Raising a lower bound with many small moment matrices: one Al–Cl σ bond and one unpaired electron of AlCl⁺ at 2.30 Å

AlCl⁺, with its nuclei 2.30 Å apart along z. We keep 3 electrons in 5 localized ROHF/cc-pVDZ orbitals of the doublet, and freeze the other 26. Filled in the mean field: 1 = σ(Al–Cl). Half filled: 2 = sp(Al). Empty: 3 = σ*(Al–Cl), 4 = outer σ(Al–Cl), 5 = outer σ′(Al–Cl). Outer orbitals lie beyond the valence shells.

Let a_p and b_p remove an up and a down electron from orbital p, and E_pq = a_p†a_q + b_p†b_q. Then H = Σ h_pq E_pq + ½ Σ (pq|rs) (E_pq E_rs − δ_qr E_ps) is defined by these rounded integrals, with h_pq = h_qp and (pq|rs) = (qp|rs) = (rs|pq). Any others are set to zero. That can drop small repulsion integrals, apart from their mean field, which we add to h. With that and the rounding, this H is only a model of the active space. Energies are in millihartree.
h11 = −1625, h22 = −1166, h33 = −977, h44 = −608, h55 = −497, h12 = 32, h13 = 1, h14 = 125, h15 = −14, h23 = −92, h24 = −31, h25 = 25, h34 = −7, h35 = 94, h45 = −156
(11|11) = 504, (11|22) = 274, (11|33) = 365, (11|44) = 358, (11|55) = 347, (22|22) = 376, (22|33) = 286, (22|44) = 228, (22|55) = 252, (33|33) = 313, (33|44) = 282, (33|55) = 289, (44|44) = 302, (44|55) = 271, (55|55) = 277
(12|12) = 43, (13|13) = 67, (14|14) = 52, (15|15) = 42, (23|23) = 45, (25|25) = 16, (34|34) = 20, (35|35) = 62, (45|45) = 26
(11|12) = −68, (11|13) = −31, (11|14) = −91, (11|15) = 21, (11|23) = 65, (11|24) = 16, (11|25) = −21, (11|34) = 17, (11|35) = −131, (11|45) = −32, (22|12) = 36, (22|13) = 15, (22|14) = −35, (22|23) = −38, (22|24) = −18, (22|35) = −23, (33|12) = −18, (33|14) = −50, (33|23) = 22, (33|35) = −73, (44|12) = −46, (44|13) = −32, (44|14) = −33, (44|15) = 20, (44|23) = 44, (44|35) = −70, (44|45) = −26, (55|12) = −27, (55|14) = −49, (55|23) = 26, (55|35) = −69
(12|13) = 37, (12|15) = −21, (12|23) = −30, (12|25) = 15, (12|35) = 30, (12|45) = 23, (13|15) = −46, (13|25) = 20, (13|45) = 36, (14|34) = −15, (14|35) = 40, (15|34) = 16, (15|45) = −24, (23|35) = −34

E₀ is the lowest energy of this finite-basis H for 3 electrons with total spin 1/2. ⟨H⟩ is linear in the moments γ_pq = ⟨E_pq⟩ and Γ(pq|rs) = ⟨E_pq E_rs⟩ − δ_qr γ_ps, the spin-free one- and two-electron reduced density matrices (RDMs). As H is real, we can take the state to be real, with γ_pq = γ_qp and Γ(pq|rs) = Γ(rs|pq) = Γ(qp|sr). Minimizing ⟨H⟩ over all values of the moments that meet a chosen set of necessary conditions is a semidefinite program, and gives a lower bound (the variational 2-RDM method, or bootstrap).

Our operators are the excitations E_pq, the triplet excitations M_pq = √6 b_p†a_q, the singlet pairs S_pq = b_q a_p + b_p a_q, the triplet pairs T_pq = √6 a_q a_p, the hole pairs S† and T†, and c_p = √2 a_p and c†. The square roots only clear fractions. Averaging a state over all directions of its spin leaves γ and Γ unchanged, so we always do so, for trial states too. Then γ and Γ determine the averages of our operators' products. Normal ordering gives
⟨S_pq†S_rs⟩ = Γ(pr|qs) + Γ(ps|qr)
⟨T_pq†T_rs⟩ = Γ(pr|qs) − Γ(ps|qr)

The N-representability conditions that we impose are:
- Sum rules, two for the number of electrons and one for the total spin: Σ γ_pp = 3, Σ_r Γ(pq|rr) = 2γ_pq and Σ Γ(pq|qp) = 0.
- Box bounds: 0 ≤ γ_pp ≤ 2, 0 ≤ Γ(pp|qq) ≤ 4, and any other γ is within ±1 and Γ within ±2.
- ⟨A†A⟩ ≥ 0 for each single operator A above.
- The square O†O has ⟨O†O⟩ ≥ 0 for every real combination O of the operators in a chosen basis, so that their moment matrix ⟨A†B⟩ is positive semidefinite. It has a block for each type of operator, and the constant 1 counts as type E. Complete blocks give the P (S, T), Q (S†, T†) and G (E, M) conditions.

This H is small enough to diagonalize, so we do that first. To make a trial state, we take the main kets of the exact lowest state, and optimize and round their amplitudes. This trial state, which we don't normalize, gives an upper bound. In its kets, pq creates the singlet pair a_p†b_q† + a_q†b_p†, pp creates a_p†b_p†, and a lone p creates a_p†.
ψ = 200|11 2⟩ − 13|33 2⟩ − 12|23 1⟩ + 8|22 3⟩ − 7|22 1⟩ + 6|35 2⟩ − 6|44 2⟩ − 5|13 2⟩ − 4|22 5⟩ − 4|55 2⟩ − 3|13 5⟩ − 2|11 5⟩ − 2|12 5⟩
Its energy is U ≈ −3421.731, and its correlation energy, counted from its first ket, is 14.7. The orbitals hold 1.97, 1.00, 0.02, 0.00 and 0.00 electrons, each rounded separately. By the gap we mean U minus the lower bound, and by a gain or loss a rise or fall of the lower bound. We also solve with complete blocks beforehand, and use that bound and E₀ to judge our progress and decide when to stop.

We start with these operators in the basis:
Complete blocks: E
The bound is then −3452.1.

Small matrices are cheaper than large ones, so instead of enlarging that basis we now choose small sets of operators of one type, and require each set's own moment matrix to be positive semidefinite. Sets may overlap. A step can start a new set, extend one, or merge two, and its cost is the number of new entries below the diagonal. At each step we look for moves that would rule out the current minimizer, and shortlist them by cheap estimates that use ψ. We try each candidate by solving again, and keep the one that gains most for its cost. Those that we show or work through are picked afterwards: the best of each sort of move, and a random sample of the others. Choices are made before rounding, and ties or very near ties are broken arbitrarily. Gains, losses and computed bounds follow from the rounded gaps, so a very small gain or loss shows as zero. Moments, matrix entries, weights and other diagnostics are each rounded from unrounded values, so they can disagree in the last digits, or show as zero when small. Numbers are computed in floating point unless they are called proved. Proved bounds are rounded outwards, and the windows between them come from the printed numbers, as do percentages. By the minimizer we mean the optimal moments, taken near their analytic centre if they aren't unique.

Steps 1 to 4, showing only what we keep:
step | gap | choice | cost | gain
1 | 30.4 | start {T13, T15} | 1 | 4.6
2 | 25.84 | start {T14, T15} | 1 | 3.04
3 | 22.80 | start {S22, S33} | 1 | 2.73
4 | 20.07 | start {S11†, S33†} | 1 | 2.47

The dual solution is a certificate: it writes ⟨H⟩ as the bound plus nonnegative terms, such as weighted squares. A term's slack is its value in ψ, so the slacks add up to the gap and show where the bound, or ψ, falls short. In a tight certificate, an operator's square can therefore have a large weight only if the operator nearly annihilates ψ. A certificate's split into squares isn't unique, so squares that we quote in different places can come from different splits.

Step 5. The gap is 17.60. We try 21 candidates, and show 8.
Slack in each block or other part of the certificate, leaving out any that rounds to zero: box bounds 0.2, single operators 0.7, E 14.9, S 0.4, S† 1.1, T 0.3.
Terms with most slack, taking at most one from each block: the square of E12 + 0.95 E13 − 0.84 E15 + 0.49 E22 + … with weight 94 has 7.5.
The off-diagonal moments that lower the minimizer's energy most, relative to ψ, are Γ(13|15) = 0.13 (0.06 in ψ; coefficient −92 in ⟨H⟩, counting every term with this moment), Γ(11|12) = 0.08 (0.03 in ψ; coefficient −136 in ⟨H⟩) and Γ(14|14) = −0.17 (−0.06 in ψ; coefficient 52 in ⟨H⟩).
candidate | a violated O | ⟨O†O⟩ | in ψ | cost | gain
merge {T13, T15} and {T14, T15} | T14 + 0.9 T13 | −0.075 | 0.0086 | 1 | 0.49
add S55 to {S22, S33} | S55 + 0.9 S22 | −0.14 | 0.012 | 2 | 0.54
add S22† to {S11†, S33†} | S22† + 0.9 S11† | −0.39 | 0.033 | 2 | 1.91
add S35† to {S11†, S33†} | S11† + 0.1 S33† − 0.1 S35† | −0.033 | 0.021 | 2 | 1.20
start {M15, M31, M51} | M15 + 0.1 M31 − 0.05 M51 | −0.036 | 0.037 | 3 | 1.10
start {S11, S44} | S44 + 0.1 S11 | −0.030 | 0.019 | 1 | 1.52
start {S11, S55} | S55 + 0.05 S11 | −0.010 | 0.0035 | 1 | 0.45
start {S33, S34} | S34 − 0.9 S33 | −0.054 | 0.013 | 1 | 0.43
We start {S11, S44}.

Step 6. The gap is 16.08. We try 21 candidates, and show 8.
candidate | a violated O | ⟨O†O⟩ | in ψ | cost | gain
merge {T13, T15} and {T14, T15} | T14 + 0.9 T13 | −0.069 | 0.0086 | 1 | 0.48
add S35 to {S11, S44} | S35 − 0.7 S44 − 0.1 S11 | −0.048 | 0.010 | 2 | 2.03
start {M13, M15, M31} | M15 − 0.9 M13 + 0.2 M31 | −0.12 | 0.11 | 3 | 1.67
start {M15, M31} | M15 + 0.07 M31 | −0.026 | 0.014 | 1 | 0.60
start {S11, S22, S55} | S55 + 0.9 S22 + 0.1 S11 | −0.18 | 0.036 | 3 | 0.76
start {S11, S35} | S35 − 0.07 S11 | −0.018 | 0.0065 | 1 | 1.39
start {S22, S55} | S55 + 0.8 S22 | −0.13 | 0.010 | 1 | 0.28
start {S11†, S22†} | S22† + 0.9 S11† | −0.39 | 0.033 | 1 | 1.57
We start {S11†, S22†}.

Step 7. The gap is 14.51. We try 21 candidates, and show 5.
candidate | a violated O | ⟨O†O⟩ | in ψ | cost | gain
merge {T13, T15} and {T14, T15} | T14 + 0.9 T13 | −0.063 | 0.0086 | 1 | 0.48
add S33 to {S11, S44} | S33 + 0.1 S11 | −0.044 | 0.0048 | 2 | 0.84
add S35 to {S11, S44} | S35 − 0.7 S44 − 0.1 S11 | −0.047 | 0.010 | 2 | 1.90
start {S11, S35} | S35 − 0.07 S11 | −0.017 | 0.0065 | 1 | 1.32
start {S22, S55} | S22 + S55 | −0.18 | 0.014 | 1 | 0.27
We start {S11, S35}.

Step 8. The gap is 13.19. We try 20 candidates, and show 7.
Terms with most slack: the square of E13 + 0.78 E12 − 0.73 E15 + 0.45 E22 + … with weight 115 has 5.0.
The minimizer has Γ(15|15) = −0.115 (−0.04 in ψ; coefficient 42 in ⟨H⟩), Γ(11|11) = 1.93 and Γ(55|55) = 0. For O = S55 + 0.06 S11,
⟨O†O⟩ = 2Γ(55|55) + 0.0072Γ(11|11) + 0.24Γ(15|15) = 0.0000 + 0.0139 − 0.0276 = −0.0137, against 0.0063 in ψ.
candidate | a violated O | ⟨O†O⟩ | in ψ | cost | gain
merge {S11, S44} and {S11, S35} | S35 − S44 − 0.1 S11 | −0.028 | 0.0065 | 1 | 0.58
merge {T13, T15} and {T14, T15} | T14 + 0.8 T13 | −0.061 | 0.0068 | 1 | 0.52
add S23† to {S11†, S33†} | S11† + 0.2 S23† + 0.1 S33† | −0.050 | 0.033 | 2 | 1.12
add S33† to {S11†, S22†} | S11† + 0.7 S22† + 0.1 S33† | −0.039 | 0.027 | 2 | 0.40
start {S11, S55} | S55 + 0.06 S11 | −0.014 | 0.0063 | 1 | 0.61
start {S22, S55} | S22 + S55 | −0.18 | 0.014 | 1 | 0.27
start {S33, S34} | S33 − S34 | −0.072 | 0.017 | 1 | 0.45
We start {S11, S55}.

Step 9. The gap is 12.58. We try 21 candidates, and show 6.
Slack by part: single operators 0.2, E 9.9, S 1.0, S† 1.2, T 0.3.
Off the diagonal, the energy is lowered most by Γ(13|13) = −0.22 (−0.13 in ψ; coefficient 67 in ⟨H⟩), Γ(12|13) = −0.11 (−0.04 in ψ; coefficient 74 in ⟨H⟩), Γ(11|12) = 0.063 (0.035 in ψ; coefficient −136 in ⟨H⟩) and Γ(13|15) = 0.089 (0.059 in ψ; coefficient −92 in ⟨H⟩).
candidate | a violated O | ⟨O†O⟩ | in ψ | cost | gain
merge {S11, S44} and {S11, S35} | S35 − S44 − 0.1 S11 | −0.030 | 0.0065 | 1 | 0.67
add S33 to {S11, S44} | S33 + 0.1 S11 | −0.047 | 0.0048 | 2 | 0.86
add S33 to {S11, S55} | S33 + 0.1 S11 | −0.047 | 0.0048 | 2 | 1.26
start {S11, S33} | S33 + 0.1 S11 | −0.047 | 0.0048 | 1 | 0.58
start {S33, S34} | S33 − S34 | −0.069 | 0.017 | 1 | 0.42
start {S33, S55} | S33 + 0.9 S55 | −0.055 | 0.027 | 1 | 0.33
We merge {S11, S44} and {S11, S35}.

Step 10. The gap is 11.91. We try 20 candidates, and show 9.
candidate | a violated O | ⟨O†O⟩ | in ψ | cost | gain
merge {S22, S33} and {S11, S35, S44} | S33 + 0.5 S44 − 0.3 S35 + 0.1 S11 | −0.085 | 0.0005 | 6 | 1.56
merge {S22, S33} and {S11, S55} | S22 + S55 + 0.1 S11 | −0.15 | 0.038 | 4 | 1.99
add S55 to {S22, S33} | S22 + S55 | −0.15 | 0.014 | 2 | 0.59
add S33 to {S11, S55} | S33 + 0.1 S11 | −0.047 | 0.0048 | 2 | 1.23
add S35† to {S11†, S33†} | S11† + 0.1 S33† − 0.1 S35† | −0.013 | 0.021 | 2 | 0.42
add S44† to {S11†, S33†} | S11† + 0.1 S33† + 0.05 S44† | −0.010 | 0.023 | 2 | 0.33
start {S11, S33} | S33 + 0.1 S11 | −0.047 | 0.0048 | 1 | 0.66
start {S33, S55} | S33 + 0.9 S55 | −0.056 | 0.027 | 1 | 0.27
start {T24, T25} | T25 − 0.8 T24 | −0.015 | 0.0070 | 1 | 0.40
We start {S11, S33}.

Step 11. The gap is 11.25. We try 22 candidates, and show 5.
candidate | a violated O | ⟨O†O⟩ | in ψ | cost | gain
merge {S11, S55} and {S11, S33} | S33 + S55 + 0.1 S11 | −0.083 | 0.0009 | 1 | 0.57
add S23† to {S11†, S33†} | S11† + 0.2 S23† + 0.1 S33† | −0.052 | 0.033 | 2 | 1.09
start {S22, S55} | S55 + 0.9 S22 | −0.11 | 0.012 | 1 | 0.17
start {T24, T25} | T25 − 0.9 T24 | −0.015 | 0.0075 | 1 | 0.40
start {T34, T35} | T34 − 0.9 T35 | −0.025 | 0.0005 | 1 | 0.28
We merge {S11, S55} and {S11, S33}.

Step 12. The gap is 10.68. We try 21 candidates, and show 5.
candidate | a violated O | ⟨O†O⟩ | in ψ | cost | gain
merge {S22, S33} and {S11, S33, S55} | S55 + 0.8 S22 + 0.04 S11 | −0.11 | 0.010 | 2 | 0.76
add S23† to {S11†, S33†} | S11† + 0.2 S23† + 0.1 S33† | −0.051 | 0.033 | 2 | 1.12
add S23† to {S11†, S22†} | S11† + 0.7 S22† + 0.3 S23† | −0.051 | 0.081 | 2 | 0.38
start {T15, T23} | T15 + 0.4 T23 | −0.0083 | 0.00089 | 1 | 0.30
start {T24, T25} | T25 − 0.9 T24 | −0.014 | 0.0075 | 1 | 0.31
We add S23† to {S11†, S33†}.

Step 13. The gap is 9.56. We try 22 candidates, and show 8.
The minimizer has Γ(25|25) = −0.039 (0.00 in ψ; coefficient 16 in ⟨H⟩), Γ(22|22) = 0.02 and Γ(55|55) = 0.003. For O = S55 + 0.8 S22,
⟨O†O⟩ = 2Γ(55|55) + 1.28Γ(22|22) + 3.2Γ(25|25) = 0.006 + 0.026 − 0.125 = −0.093, against 0.010 in ψ.
candidate | a violated O | ⟨O†O⟩ | in ψ | cost | gain
merge {S22, S33} and {S11, S33, S55} | S55 + 0.8 S22 + 0.04 S11 | −0.11 | 0.010 | 2 | 0.77
merge {S11†, S22†} and {S11†, S23†, S33†} | S11† + 0.9 S22† + 0.2 S23† + 0.1 S33† | −0.058 | 0.036 | 2 | 0.42
add S11 to {S22, S33} | S33 + 0.7 S22 + 0.1 S11 | −0.036 | 0.011 | 2 | 0.52
add S23 to {S22, S33} | S23 − S33 − 0.9 S22 | −0.058 | 0.0091 | 2 | 0.40
add S44† to {S11†, S23†, S33†} | S11† + 0.14 S23† + 0.1 S33† + 0.05 S44† | −0.0091 | 0.021 | 3 | 0.30
start {S22, S55} | S55 + 0.8 S22 | −0.093 | 0.010 | 1 | 0.17
start {T24, T25} | T24 − T25 | −0.020 | 0.0080 | 1 | 0.39
start {T34, T35} | T34 − 0.7 T35 | −0.015 | 0.0003 | 1 | 0.23
We start {T24, T25}.

Step 14. The gap is 9.17. We try 20 candidates, and show 6.
Slack by part: single operators 0.1, E 6.6, S 0.8, S† 1.0, T 0.7.
Terms with most slack: the square of E12 + 0.94 E13 − 0.74 E15 + 0.53 E22 + … with weight 94 has 2.9; the square of S11† + 0.14 S23† + 0.09 S33† with weight 37 has 0.8.
Off the diagonal, the energy is lowered most by Γ(11|12) = 0.063 (0.035 in ψ; coefficient −136 in ⟨H⟩), γ23 = 0.027 (0.007 in ψ; coefficient −184 in ⟨H⟩) and Γ(13|13) = −0.18 (−0.13 in ψ; coefficient 67 in ⟨H⟩).
The minimizer has Γ(13|51) = −0.011 (0.001 in ψ; coefficient −92 in ⟨H⟩), Γ(11|35) = −0.011 (−0.001 in ψ; coefficient −262 in ⟨H⟩), Γ(11|33) = 0.004, Γ(11|55) = 0.001, Γ(13|31) = 0.004 and Γ(15|51) = 0.001. For O = S15 + 0.9 S13,
⟨O†O⟩ = [Γ(11|55) + Γ(15|51)] + 0.81[Γ(11|33) + Γ(13|31)] + 1.8[Γ(11|35) + Γ(13|51)] = 0.002 + 0.006 − 0.040 = −0.032, against 0.0014 in ψ.
candidate | a violated O | ⟨O†O⟩ | in ψ | cost | gain
merge {S22, S33} and {S11, S33, S55} | S55 + 0.9 S22 + 0.04 S11 | −0.11 | 0.012 | 2 | 0.65
add S23 to {S22, S33} | S23 − 0.9 S22 − 0.9 S33 | −0.044 | 0.0069 | 2 | 0.36
add S22† to {S11†, S23†, S33†} | S11† + 0.9 S22† + 0.2 S23† + 0.1 S33† | −0.054 | 0.036 | 3 | 0.46
add T23 to {T13, T15} | T15 + 0.4 T23 | −0.0068 | 0.00089 | 2 | 0.44
start {S13, S15} | S15 + 0.9 S13 | −0.032 | 0.0014 | 1 | 0.23
start {T15, T23} | T15 + 0.4 T23 | −0.0068 | 0.00089 | 1 | 0.27
We merge {S22, S33} and {S11, S33, S55}.

Step 15. The gap is 8.52. We try 19 candidates, and show 7.
The minimizer has Γ(11|34) = −0.017 (0.000 in ψ; coefficient 34 in ⟨H⟩), Γ(13|41) = 0.009 (0.000 in ψ; coefficient 0 in ⟨H⟩), Γ(11|33) = 0.009, Γ(11|44) = 0.002, Γ(13|31) = 0.002 and Γ(14|41) = 0.002. For O = T14 + 0.9 T13,
⟨O†O⟩ = [Γ(11|44) − Γ(14|41)] + 0.81[Γ(11|33) − Γ(13|31)] + 1.8[Γ(11|34) − Γ(13|41)] = 0.000 + 0.006 − 0.047 = −0.041, against 0.0086 in ψ.
candidate | a violated O | ⟨O†O⟩ | in ψ | cost | gain
merge {S11†, S22†} and {S11†, S23†, S33†} | S11† + 0.8 S22† + 0.2 S23† + 0.1 S33† | −0.045 | 0.036 | 2 | 0.38
merge {T13, T15} and {T14, T15} | T14 + 0.9 T13 | −0.041 | 0.0086 | 1 | 0.17
add S22† to {S11†, S23†, S33†} | S11† + 0.8 S22† + 0.2 S23† + 0.1 S33† | −0.045 | 0.036 | 3 | 0.38
add T14 to {T13, T15} | T14 + 0.9 T13 | −0.041 | 0.0086 | 2 | 0.17
add T23 to {T13, T15} | T15 + 0.4 T23 | −0.0052 | 0.00089 | 2 | 0.40
start {S11, S33, S44} | S33 + S44 + 0.1 S11 | −0.052 | 0.0001 | 3 | 0.18
start {T15, T23} | T15 + 0.4 T23 | −0.0052 | 0.00089 | 1 | 0.18
We add T23 to {T13, T15}.

Step 16. The gap is 8.12. We try 19 candidates, and show 7.
The minimizer has Γ(11|34) = −0.021 (0.000 in ψ; coefficient 34 in ⟨H⟩) and Γ(13|41) = 0.010 (0.000 in ψ; coefficient 0 in ⟨H⟩). For A = T14, B = T13 and C = T23,
⟨A†A⟩ = Γ(11|44) − Γ(14|41) = 0.000
⟨A†B⟩ = Γ(11|34) − Γ(13|41) = −0.031, ⟨B†B⟩ = Γ(11|33) − Γ(13|31) = 0.012
⟨A†C⟩ = Γ(12|43) − Γ(13|42) = 0.00, ⟨B†C⟩ = Γ(12|33) − Γ(13|32) = 0.00, ⟨C†C⟩ = Γ(22|33) − Γ(23|32) = 0.04
So O = A + 0.8B + 0.02C has ⟨O†O⟩ = −0.042, against 0.0070 in ψ.
candidate | a violated O | ⟨O†O⟩ | in ψ | cost | gain
merge {S11†, S22†} and {S11†, S23†, S33†} | S11† + 0.8 S22† + 0.2 S23† + 0.1 S33† | −0.045 | 0.036 | 2 | 0.38
merge {T14, T15} and {T13, T15, T23} | T14 + 0.8 T13 + 0.02 T23 | −0.042 | 0.0070 | 2 | 0.30
add S12† to {S11†, S23†, S33†} | S11† − 0.8 S12† + 0.2 S23† + 0.1 S33† | −0.041 | 0.028 | 3 | 0.43
add S22† to {S11†, S23†, S33†} | S11† + 0.8 S22† + 0.2 S23† + 0.1 S33† | −0.045 | 0.036 | 3 | 0.38
start {S12, S13, S23} | S23 + 0.7 S13 − 0.1 S12 | −0.016 | 0.0068 | 3 | 0.20
start {S12, S25} | S25 + 0.04 S12 | −0.0016 | 0.0024 | 1 | 0.07
start {T13, T14} | T14 + 0.8 T13 | −0.042 | 0.0068 | 1 | 0.25
We start {T13, T14}.

Steps 17 to 21, showing only what we keep:
step | gap | choice | cost | gain
17 | 7.87 | merge {S11†, S22†} and {S11†, S23†, S33†} | 2 | 0.37
18 | 7.50 | start {M14, M15} | 1 | 0.15
19 | 7.35 | add S35† to {S11†, S22†, S23†, S33†} | 4 | 0.51
20 | 6.84 | add S12† to {S11†, S22†, S23†, S33†, S35†} | 5 | 0.62
21 | 6.22 | add T15 to {T24, T25} | 2 | 0.23

We stop here to keep the program small. We end with 8 sets and 33 entries, for which the bound is −3427.72 and the gap is 5.99:
set | loss if removed
M14, M15 | 0.12
S11, S35, S44 | 2.36
S11, S22, S33, S55 | 4.42
S11†, S12†, S22†, S23†, S33†, S35† | 4.95
T14, T15 | 1.54
T13, T15, T23 | 3.91
T13, T14 | 0.34
T15, T24, T25 | 0.45
Merging all the sets of each type would take 46 entries and leave a gap of 5.48.

Completing every block, which gives all of P, Q and G, would leave a gap of 1.621. Adding the T1 and T2 conditions as well, ⟨O†O + OO†⟩ ≥ 0 for every cubic O, would leave 0.263.

The sum-of-squares certificate for the conditions that we chose, rounded to rational numbers and verified in exact arithmetic, proves E₀ ≥ −3427.73. These are some of its main squares:
weight | operator | slack
336 | E15 − 0.23 E13 − 0.18 E14 − 0.11 E25 + … | 0.5
301 | E14 − 0.18 E11 + 0.13 E35 + 0.37 + … | 0.5
171 | E13 + 0.27 E25 + 0.24 E22 − 0.25 + … | 0.7
165 | E23 − 0.46 E22 − 0.21 E53 + 0.19 + … | 0.6
134 | E12 + 0.46 E22 + 0.34 E55 − 0.78 + … | 1.2
44 | S11† − 0.42 S12† + 0.18 S22† + 0.16 S23† + … | 0.5
Since E15 takes an electron from the nearly empty outer σ′(Al–Cl), it nearly annihilates ψ, and its square averages to only 0.0033 there.
Since E14 takes an electron from the nearly empty outer σ(Al–Cl), it nearly annihilates ψ, and its square averages to only 0.0018 there.

With the trial state, we have proved −3427.73 ≤ E₀ ≤ −3421.73, a window of 6.00, or 41% of ψ's correlation energy. Our earlier diagonalization gave E₀ ≈ −3421.98, so the lower bound is off by 5.75 and the upper by 0.25.